A local average in the hard-core lattice gas on the medial martini lattice

The infinite medial martini lattice has sites A to F in each cell (x,y). The bonds are A–B, A–C, A–E(1,−1), A–F(0,−1), B–C, B–D, B–E, C–D, C–F, D–E, D–F, E–F(−1,0) and their translates, where a bare letter means cell 0. Each site holds n = 0 or 1 particles. The Boltzmann weight has a factor (1 − nᵢnⱼ) for each bond. Bound ⟨nᵢ⟩ on site A, averaged over the lattice's symmetries, in any periodic Gibbs state.

Bounds are rounded outwards (lower ones down, upper ones up), and the gaps between them come from the printed numbers.

Averaging over lattice symmetries keeps a state Gibbs. In a Gibbs state any finite set of free sites has Boltzmann probabilities given its boundary (the Dobrushin–Lanford–Ruelle equations), but the boundary's distribution is unknown. So any quantity's average lies between its least and greatest conditional mean, and terms that average to zero by symmetry may be added to it first. The tables give these conditional means, with one boundary state for each distinct row of means, and in each ⟨X⟩ is the wanted average. Boundary states that break an exclusion, or leave the free sites no allowed state, cannot occur and are left out.

Let site 0 = A be free, with the boundary 1 = B, 2 = C, 3 = E(1,−1), 4 = F(0,−1). Take X = n₀ and Y = (n₃ + n₄)/2. By symmetry ⟨X⟩ = ⟨Y⟩.
boundary | odds 0:1 | X | Y | X − (X − Y) | X − (1/2)(X − Y)
0000 | 1:1 | 1/2 | 0 | 0 | 1/4
0001 | 1:0 | 0 | 1/2 | 0.500 | 1/4
0100 | 1:0 | 0 | 0 | 0 | 0
X − (X − Y) is least at 0000 and 0100, so ⟨X⟩ ≥ 0. X − (1/2)(X − Y) is greatest at 0000 and 0001, so ⟨X⟩ ≤ 1/4.

Let sites 0 = A, 1 = B and 2 = C be free, with the boundary 3 = E(1,−1), 4 = F(0,−1), 5 = D, 6 = E, 7 = F. Take X = n₀ and Y = (n₃ + n₄)/2. By symmetry ⟨X⟩ = ⟨Y⟩.
boundary | odds 000:001:010:100 | X | Y | X − (1/3)(X − Y) | X − (1/2)(X − Y)
00000 | 1:1:1:1 | 1/4 | 0 | 1/6 | 0.125
00001 | 1:0:1:1 | 1/3 | 0 | 0.222 | 0.167
00011 | 1:0:0:1 | 1/2 | 0 | 0.333 | 1/4
01000 | 1:1:1:0 | 0 | 1/2 | 1/6 | 1/4
X − (1/3)(X − Y) is least at 00000 and 01000, so ⟨X⟩ ≥ 1/6. X − (1/2)(X − Y) is greatest at 00011 and 01000, so ⟨X⟩ ≤ 1/4.

Using every such identity gives a linear program for the boundary states' probabilities. Each row below adds one set of free sites, which replaces any that it contains. Gaps are relative to |⟨nᵢ⟩|, which is 0.203 at the last row's midpoint.
region added | unknowns | ⟨nᵢ⟩ ≥ | ⟨nᵢ⟩ ≤ | gap | time
each single site | 10 | 0.124 | 0.250 | 62% | 0.01 s
B, C | 13 | 0.133 | 0.250 | 58% | <0.01 s
E(1,−1), A | 20 | 0.133 | 0.228 | 47% | 0.01 s
A, B | 35 | 0.199 | 0.215 | 7.9% | 0.03 s
B, C, D | 31 | 0.199 | 0.215 | 7.9% | 0.02 s
A, B, C | 25 | 0.1999 | 0.2084 | 4.2% | 0.02 s
A, B, C, D | 19 | 0.1999 | 0.2084 | 4.2% | 0.01 s
A, B, C, D, E | 24 | 0.1999 | 0.2084 | 4.2% | 0.02 s
A, B, C, D, E, F | 19 | 0.1999 | 0.2084 | 4.2% | 0.01 s
B(0,−1), C(0,−1), D(0,−1), F(0,−1), A, B, C | 47 | 0.20212 | 0.20313 | 0.50% | 0.03 s

In row 10, the range is [0.0000, 0.4001] from one region and its own symmetries alone, [0.1999, 0.2057] with identities between single sites and [0.2021, 0.2032] with those between pairs. With an added weight w^(nᵢ) for each site, row 10 gives [0.1895, 0.1904] at w = 4/5, [0.1946, 0.1956] at w = 7/8, [0.2092, 0.2106] at w = 8/7 and [0.2139, 0.2155] at w = 5/4.